Testing ten moments of four fermion modes

The c are fermion operators, and n = c†c. Does any state have these means?
  (a) ⟨n₁⟩ = 0.26, ⟨n₂⟩ = 0.88, ⟨n₄⟩ = 0.56, ⟨n₁n₂⟩ = 0.24, ⟨n₂n₃⟩ = 0.84, ⟨n₂n₄⟩ = 0, ⟨c†₁c₂⟩ = 0.02, ⟨n₁c†₂c₃⟩ = −0.08, ⟨n₁c†₂c₄⟩ = −0.32, ⟨n₂c†₁c₃⟩ = 0.06
  (b) ⟨n₁⟩ = 0.05, ⟨n₂⟩ = 0.5, ⟨n₄⟩ = 0.55, ⟨n₁n₂⟩ = 0, ⟨n₂n₃⟩ = 0.45, ⟨n₂n₄⟩ = 0.15, ⟨c†₁c₂⟩ = 0.15, ⟨n₁c†₂c₃⟩ = 0, ⟨n₁c†₂c₄⟩ = 0.1, ⟨n₂c†₁c₃⟩ = 0
  (c) ⟨n₁⟩ = 0.5, ⟨n₂⟩ = 0.95, ⟨n₄⟩ = 0.7, ⟨n₁n₂⟩ = 0.35, ⟨n₂n₃⟩ = 0.35, ⟨n₂n₄⟩ = 0.15, ⟨c†₁c₂⟩ = 0.15, ⟨n₁c†₂c₃⟩ = 0.1, ⟨n₁c†₂c₄⟩ = 0.45, ⟨n₂c†₁c₃⟩ = 0.45
  (d) ⟨n₁⟩ = 0.1, ⟨n₂⟩ = 0.7, ⟨n₄⟩ = 0.8, ⟨n₁n₂⟩ = 0, ⟨n₂n₃⟩ = 0.6, ⟨n₂n₄⟩ = 0.5, ⟨c†₁c₂⟩ = 0.1, ⟨n₁c†₂c₃⟩ = 0.1, ⟨n₁c†₂c₄⟩ = 0.1, ⟨n₂c†₁c₃⟩ = −0.2

(a) For A = x₁·n₁ + x₂·c†₁c₂ + x₃·c†₂c₄ + x₄·c†₃c₂ with real x, every state has ⟨A†A⟩ = xᵀMx ≥ 0 (the G condition). Here Mᵢⱼ is the real part of ⟨Oᵢ†Oⱼ⟩, for the operators O in A. The given means are real, so the adjoint of each operator has the same mean:
  M₁₁ = ⟨n₁⟩; M₁₂ = ⟨c†₁c₂⟩; M₁₃ = ⟨n₁c†₂c₄⟩; M₁₄ = ⟨n₁c†₂c₃⟩
  M₂₂ = ⟨n₂⟩ − ⟨n₁n₂⟩; M₂₃ = 0; M₂₄ = −⟨n₂c†₁c₃⟩
  M₃₃ = ⟨n₄⟩ − ⟨n₂n₄⟩; M₃₄ = 0
  M₄₄ = ⟨n₂⟩ − ⟨n₂n₃⟩
With the given numbers, M = [[0.26, 0.02, −0.32, −0.08], [0.02, 0.64, 0, −0.06], [−0.32, 0, 0.56, 0], [−0.08, −0.06, 0, 0.04]]. No principal 2 × 2 minor is negative. Completing squares,
  50xᵀMx = (4/7)(−4x₁ + 7x₃)² + (1/2)(−4x₁ − 3x₂ + 2x₄)² + (5/22)(−2x₁ + 11x₂)² − (389/77)x₁².

The squared forms are independent, so a negative coefficient makes xᵀMx negative for some x, and no state has these means. For example, A = 2n₁ + c†₂c₄ + 2c†₃c₂ demands 4⟨n₁⟩ + 4⟨n₂⟩ + ⟨n₄⟩ − 4⟨n₂n₃⟩ − ⟨n₂n₄⟩ + 8⟨n₁c†₂c₃⟩ + 4⟨n₁c†₂c₄⟩ ≥ 0, but 4·0.26 + 4·0.88 + 0.56 − 4·0.84 + 8·(−0.08) + 4·(−0.32) = −0.16.

(b) With the given numbers, M = [[0.05, 0.15, 0.1, 0], [0.15, 0.5, 0, 0], [0.1, 0, 0.4, 0], [0, 0, 0, 0.05]]. Completing squares,
  20xᵀMx = x₄² + (1/2)(x₁ + 4x₃)² + (1/2)(x₁ + 6x₂)² − 8x₂².

No state has these means: A = 3n₁ − c†₁c₂ − c†₂c₄ demands 9⟨n₁⟩ + ⟨n₂⟩ + ⟨n₄⟩ − 6⟨c†₁c₂⟩ − ⟨n₁n₂⟩ − ⟨n₂n₄⟩ − 6⟨n₁c†₂c₄⟩ ≥ 0, but 9·0.05 + 0.5 + 0.55 − 6·0.15 − 0.15 − 6·0.1 = −0.15.

(c) With the given numbers, M = [[0.5, 0.15, 0.45, 0.1], [0.15, 0.6, 0, −0.45], [0.45, 0, 0.55, 0], [0.1, −0.45, 0, 0.6]]. Completing squares,
  20xᵀMx = (1/11)(9x₁ + 11x₃)² + (3/4)(x₁ + 4x₂ − 3x₄)² + (1/84)(17x₁ + 21x₄)² − (359/231)x₁².

No state has these means: A = n₁ − c†₁c₂ − c†₂c₄ − c†₃c₂ demands ⟨n₁⟩ + 2⟨n₂⟩ + ⟨n₄⟩ − 2⟨c†₁c₂⟩ − ⟨n₁n₂⟩ − ⟨n₂n₃⟩ − ⟨n₂n₄⟩ − 2⟨n₁c†₂c₃⟩ − 2⟨n₁c†₂c₄⟩ − 2⟨n₂c†₁c₃⟩ ≥ 0, but 0.5 + 2·0.95 + 0.7 − 2·0.15 − 0.35 − 0.35 − 0.15 − 2·0.1 − 2·0.45 − 2·0.45 = −0.05.

(d) With the given numbers, M = [[0.1, 0.1, 0.1, 0.1], [0.1, 0.7, 0, 0.2], [0.1, 0, 0.3, 0], [0.1, 0.2, 0, 0.1]]. Completing squares,
  10xᵀMx = (1/3)(x₁ + 3x₃)² + (x₁ + 2x₂ + x₄)² + (1/3)(−x₁ + 3x₂)² − (2/3)x₁².

No state has these means: A = 2n₁ − c†₂c₄ − 2c†₃c₂ demands 4⟨n₁⟩ + 4⟨n₂⟩ + ⟨n₄⟩ − 4⟨n₂n₃⟩ − ⟨n₂n₄⟩ − 8⟨n₁c†₂c₃⟩ − 4⟨n₁c†₂c₄⟩ ≥ 0, but 4·0.1 + 4·0.7 + 0.8 − 4·0.6 − 0.5 − 8·0.1 − 4·0.1 = −0.1.